Glauber dynamics of the hard-core gas on the cubic lattice

Every site of the cubic lattice (each site has 6 neighbours) has a particle (●) or none (○). A configuration's weight has a factor 0 per bond with both ends occupied and 1/4 per particle. At rate 1 each site is redrawn given the rest. Bound the generator's least nonzero decay rate Δ, for all large periodic systems whose sides are multiples of 6 cells.

All bounds and ranges are rounded outwards (lower limits down, upper ones up). The percentage width comes from the printed bounds.

Dobrushin's bound. A one-site difference between two coupled copies heals at rate 1. It spreads to a neighbour no faster than its influence, the total variation by which it changes that neighbour's law. So Δ ≥ 1 − Σ influence. Throughout, outside neighbours are treated as independent, even if shared or adjacent, which only adds cases. A site's law, as one neighbour (the partner) changes, with one row for each value of its odds:
other neighbours | odds ●:○ without the partner | P(●) if the partner is ●, ○ | influence
●●●●● | 0:1 | 0, 0 | 0
○○○○○ | 1:4 | 0, 1/5 | 1/5
Here 1 − (6·1/5) is −1/5, so it fails.

Pairs. Minus the generator is a sum H of projectors hₓ = 1 − (conditional average over site x), which commute unless adjacent, so H² ≥ H + Σ{h,h′} over bonds. Also {h,h′} ≥ −c(h + h′), with c the two sites' maximal correlation given the rest. The largest distinct values:
their odds without each other | joint weights | c²
1:4, 1:4 | [[0,1], [1,4]] | 1²/(1·5·1·5) = 1/25
So the largest c equals the largest influence, and this gains nothing on Dobrushin.

Clusters. A semidefinite program shares the products in H² among the bonds and the connected sets of k sites, so that each set's Σb{h,h′} + Σah is ≥ 0 for every boundary. Then Δ ≥ 1 − Σa, summed over the sets that contain a site.
k | shapes | boundary cases | Δ ≥ (each a constant) | Δ ≥ (each a depends on the neighbours) | unknowns in the latter | seconds
2 | 1 | 2 | fails (≈ −0.20) | fails (≈ −0.20) | 1 | 0.02
3 | 1 | 7 | fails (≈ −0.078) | fails (≈ −0.078) | 5 | 0.04
4 | 3 | 23 | 0.0243 | 0.0243 | 14 | 0.1
5 | 4 | 76 | 0.109 | 0.109 | 36 | 0.9
Without the positive products of non-neighbours, k = 5 gives none.

Upper bound. Δ ≤ ⟨H²⟩/⟨H⟩ for any test function. Take Σεₓuₓ, with u = 1, 0 on ●, ○ and ε alternating in sign. With dₓ = hₓuₓ, the ratio is 1 + 2Σ_bonds Re(ε*ε′)⟨dd′⟩/Σ_sites |ε|²⟨d²⟩. Each average lies between its extremes over all boundary conditions of a surrounding patch:
patch | ⟨d²⟩ | ⟨dd′⟩ | Δ ≤
12 sites (0.05 s) | 0.049 to 0.161 | 0.0042 to 0.0267 | 0.844
14 sites (0.07 s) | 0.049 to 0.161 | 0.0042 to 0.0267 | 0.844
20 sites (2 s) | 0.049 to 0.151 | 0.0042 to 0.0267 | 0.834
Per cell, the last is 1 + (−6·0.0042)/(0.151). So 0.109 ≤ Δ ≤ 0.834, a width of 87% of the upper bound.